A Landau-level droplet of four spin-polarized fermions at L = 24 with Gaussian repulsion: bounds from smaller clusters

Four spin-polarized fermions in the plane are restricted to one Landau level, with orbitals of angular momentum 0, 1, 2, … and total angular momentum L = 24, which leaves 84 states. A pair of relative angular momentum m (odd) has the energy V_m = (9/10)^m, as for a Gaussian potential in the lowest level. Bound the least interaction energy E.

Bounds are rounded outwards (lower ones down, upper ones up), the certificate's constant down, and the first term of each S(x) up. Gaps come from the printed numbers.

The energy is Σ V_m n_m, where n_m ≥ 0 is the mean number of pairs with that m, so conditions on the n_m bound it from below. The m of the 6 pairs sum to 4/2 times the part of L that isn't in the centre of mass, so Σ m n_m ≤ 4·24/2 = 48, a mean m ≤ 8. The optimum, on the convex hull of V_m, is n₇ = 3 and n₉ = 3, with V₇ ≈ 0.4783 and V₉ ≈ 0.3874, so E ≥ 3·0.4783 + 3·0.3874 → 2.59.

The guiding-centre structure factor at wave number √x is a mean square. Averaged over directions, that says S(x) = 2 exp(x/2) + Σ n_m L_m(x) ≥ 0, with Laguerre's L_m. With the first term rounded up, that optimum has S(0.4) ≈ 2.45 + 3·(−0.458) + 3·(−0.492) ≈ −0.4. Imposing it at 19 points up to x = 5 gives 2.65, at n₁ ≈ 0.418, n₇ ≈ 1.33 and n₉ ≈ 4.25 (rounded afterwards). The rounded certificate is V_m ≥ 0.8492 − 0.0428 m + 0.156 L_m(0.4) for m = 1, 3, …, 23, so E ≥ 6·0.8492 − 0.0428·48 − 0.156·2.45 ≥ 2.65.

Clusters give another bound. Let e_k(M) be the least energy of k particles with angular momentum M. Any k of the four have the same energy per pair as the whole, and a mean internal M ≤ 24(k − 1)/3, so the lower convex hull of e_k over all M ≤ 24 bounds that energy. Only M near the mean are listed, but the hull also takes in the others, bounded by diagonalization or by the hull for k − 1.
k = 3, mean M ≤ 16: for M = 11 to 21, e₃ ≥ 1.7532, 1.6209, 1.6209, 1.5152, 1.3897, 1.3897, 1.3093, 1.1914, 1.1914, 1.1313, 1.0214. The hull rests on M = 15 and 18, so E ≥ (6/3)·[(2/3)·1.3897 + (1/3)·1.1914] ≥ 2.64.

From above, the best single configuration, in the orbitals 0, 7, 8, 9, has n₁, n₃, …, n₁₅ ≈ 0.34, 1.51, 1.50, 0.50, 0.32, 0.36, 0.43, 0.65 and, from all its unrounded n_m, E ≤ 3.09. Diagonalization gives 0.40, 0.79, 0.48, 1.47, 1.33, 0.55, 0.33, 0.37 and E ≤ 2.83.
bound | largest matrix | E ≥ | gap/2.83 | time
pairs | 1 | 2.59 | 8.5% | –
pairs and S(x) | 1 | 2.65 | 6.4% | 2 ms
k = 3 | 37 | 2.64 | 6.7% | 10 ms

For L = 21 to 26, the best of these methods, rerun at each L, put E in [2.93, 3.07], [2.83, 2.94], [2.74, 2.93], [2.65, 2.83], [2.57, 2.72], [2.49, 2.60].